A donor in a parabolic dot and a tilted magnetic field

The dot has frequency 2 along an axis at sin²θ = 0.64 to z, and 4 across it, and B = 2 lies along z. In effective atomic units and without spin, H = ½(p + A)² + 4.16x² + 8y² + 5.84z² − 5.76xz − 1/r, with A = (−y, x, 0). Enclose E, the lowest level with even parity under inversion, in the 3D continuum.

Bounds, including intermediate ones, are rounded outwards (lower ones down, upper ones up). Gaps and percentages come from the printed numbers.

Expanded, H = H₀ − 1/r with H₀ = ½p² + 4.66x² + 8.5y² + 5.84z² − 5.76xz + L_z. Its normal modes have Ω⁶ − 40Ω⁴ + 430.72Ω² − 1024 = 0, or Ω = 1.8197, 3.6223 and 4.8547. So its spectrum in the sector starts at E₀ ≈ 5.148.

By the diamagnetic inequality, 0.19(p + A)² − 1/r ≥ −0.5/0.38. The rest of H is at least 4.010, so E ≥ 2.694. Giving 0.19p² to the attraction puts its level n = 1 at −0.5/0.38. Then H₀ − 0.19p² has Ω⁶ − 25.56Ω⁴ + 165.487Ω² − 208.447 = 0, or Ω = 1.287, 2.799 and 4.009, so it's at least 4.047. Together, E ≥ 2.731. From above, the trial function e^(−λr) with nℓ, m = 1s, 0 has ⟨H⟩ = 0.5λ² − λ + 19/λ², and λ = 2.8 gives E ≤ 3.544.

To prove E ≥ ε, show that H − ε has no negative eigenvalue. For a share t of the kinetic energy, write H − ε = [t(p² + λ²)/2 − 1/r] + W. The bracket is diagonal in the Sturmians, which are Coulomb functions with the common exponent λ and ⟨1/r⟩ = 1. Its entries are tλn − 1, with n = radial nodes + ℓ + 1, so only the first few are negative. If W ≥ 0, then W ≥ WP(PWP)⁻¹PW for any projector P (Aronszajn), and with P on a few Sturmians that leaves a finite matrix. For one function φ, with w = ⟨s, Wφ⟩ on each Sturmian s, the determinant changes sign, so that one negative eigenvalue is lifted, if ⟨φ, Wφ⟩ + Σw²/(tλn − 1) < 0. Sturmians left out of a table have w = 0.

Take t = 0.252, λ = 3.5 and ε = 2.903. Then H₀ − 0.126p² has Ω⁶ − 30.424Ω⁴ + 240.872Ω² − 393.735 = 0, or Ω = 1.4844, 3.0972 and 4.3160, so it's at least 4.4488. That is at least ε + tλ²/2 = 4.4465, so W ≥ 0. For the single Sturmian φ with nℓ, m = 1s, 0, which L_z annihilates,
  Wφ = [2.618/r − 9.028 + 4.66x² + 8.5y² + 5.84z² − 5.76xz]φ.
The table has each operator's element between s and φ at λ = 1. By scaling, w is their sum with the weights −9.028/3.5 ≈ −2.57943, 4.66/3.5³ ≈ 0.108688, 8.5/3.5³ ≈ 0.198251, 5.84/3.5³ ≈ 0.136210 and −5.76/3.5³ ≈ −0.134344, plus 2.618 for s = φ.
s (nℓ, m) | overlap | x² | y² | z² | xz | w | tλn − 1 | w²/(tλn − 1)
1s, 0 | 1 | 1 | 1 | 1 | 0 | 0.48172 | −0.118 | −1.9666
2s, 0 | −√2/2 | −3√2/2 | −3√2/2 | −3√2/2 | 0 | 0.88387 | 0.764 | 1.0225
3s, 0 | 0 | √3 | √3 | √3 | 0 | 0.76756 | 1.646 | 0.35793
3d, 2 | 0 | 3/2 | −3/2 | 0 | 0 | −0.13434 | 1.646 | 0.010964
3d, 1 | 0 | 0 | 0 | 0 | −3/2 | 0.20152 | 1.646 | 0.024672
3d, 0 | 0 | −√6/2 | −√6/2 | √6 | 0 | −0.042277 | 1.646 | 0.00109
3d, −1 | 0 | 0 | 0 | 0 | 3/2 | −0.20152 | 1.646 | 0.024672
3d, −2 | 0 | 3/2 | −3/2 | 0 | 0 | −0.13434 | 1.646 | 0.010964
4s, 0 | 0 | −1/2 | −1/2 | −1/2 | 0 | −0.22157 | 2.528 | 0.019420
4d, 2 | 0 | −√6/4 | √6/4 | 0 | 0 | 0.054846 | 2.528 | 0.00119
4d, 1 | 0 | 0 | 0 | 0 | √6/4 | −0.082269 | 2.528 | 0.00268
4d, 0 | 0 | 1/2 | 1/2 | −1 | 0 | 0.017260 | 2.528 | 1.18e-4
4d, −1 | 0 | 0 | 0 | 0 | −√6/4 | 0.082269 | 2.528 | 0.00268
4d, −2 | 0 | −√6/4 | √6/4 | 0 | 0 | 0.054846 | 2.528 | 0.00119
The last column and ⟨φ, Wφ⟩ = 0.48172 add up to −0.0048 < 0. That lifts the bracket's only negative entry, so E ≥ 2.903.

Now P takes all Sturmians with n ≤ N. The upper bound is Rayleigh–Ritz's in the same shells, with its own λ, and both are checked in interval arithmetic.
N | functions | λ | t | lower | upper | gap/binding | seconds, given λ
1 | 1 | 3.5 | 0.252 | 2.904 | 3.55 | 0.29 | 0.02
2 | 2 | 5 | 0.147 | 2.915 | 3.15 | 0.11 | 0.02
3 | 8 | 4 | 0.2067 | 2.9278 | 3.017 | 0.040 | 0.03
5 | 29 | 4 | 0.2063 | 2.9323 | 2.9376 | 0.0024 | 0.06
7 | 72 | 6 | 0.1072 | 2.933411 | 2.93369 | 1.3e-4 | 0.1
10 | 190 | 8 | 0.06395 | 2.933467 | 2.9334965 | 1.3e-5 | 0.6
14 | 504 | 8 | 0.063 | 2.93349310 | 2.93349322 | 5.4e-8 | 0.9
With E₀ ≈ 5.148335108, the binding energy obeys 2.21484188 ≤ E₀ − E ≤ 2.21484201, and relative gaps use its lower end. The earlier lower bounds fall short of the best upper one by 11% (diamagnetic inequality), 9.1% (shared kinetic energy) and 1.4% (one-function projection). For a host like GaN (mass 0.22, permittivity 9.5) the energy unit is 66.3 meV, so this level lies about 147 meV below E₀ at 252 T.

Keeping only the lowest angular momenta, at N = 10 and the same λ, with t searched afresh:
max ℓ | its weight in ψ at N = 14 (uncertified) | lower | upper
0 | 0.98319 | 2.923 | 3.04
2 | 0.01645 | 2.93326 | 2.9375
4 | 3.5e-4 | 2.933429 | 2.93365
6 | 9.3e-6 | 2.933461 | 2.9335018

The best Ritz function's moments (uncertified), with the first trial's in brackets, are ⟨1/r⟩ ≈ 2.43 (2.80), ⟨x²⟩ ≈ 0.139 (0.128), ⟨y²⟩ ≈ 0.101 (0.128), ⟨z²⟩ ≈ 0.126 (0.128), ⟨xz⟩ ≈ 0.0288 (0) and ⟨L_z⟩ ≈ −0.00882 (0).

Other levels, bounded the same way:
sector | level | lower | upper | level − E ≥ | ≤
odd ℓ | 1 | 5.6792 | 5.6793 | 2.7457 | 2.7459

Varying B:
B | E₀ | binding at least | at most
0.7 | 5.019 | 2.1881 | 2.1882
1.4 | 5.073 | 2.1995 | 2.1996
2 | 5.148 | 2.2148 | 2.2149
2.8 | 5.285 | 2.2422 | 2.2423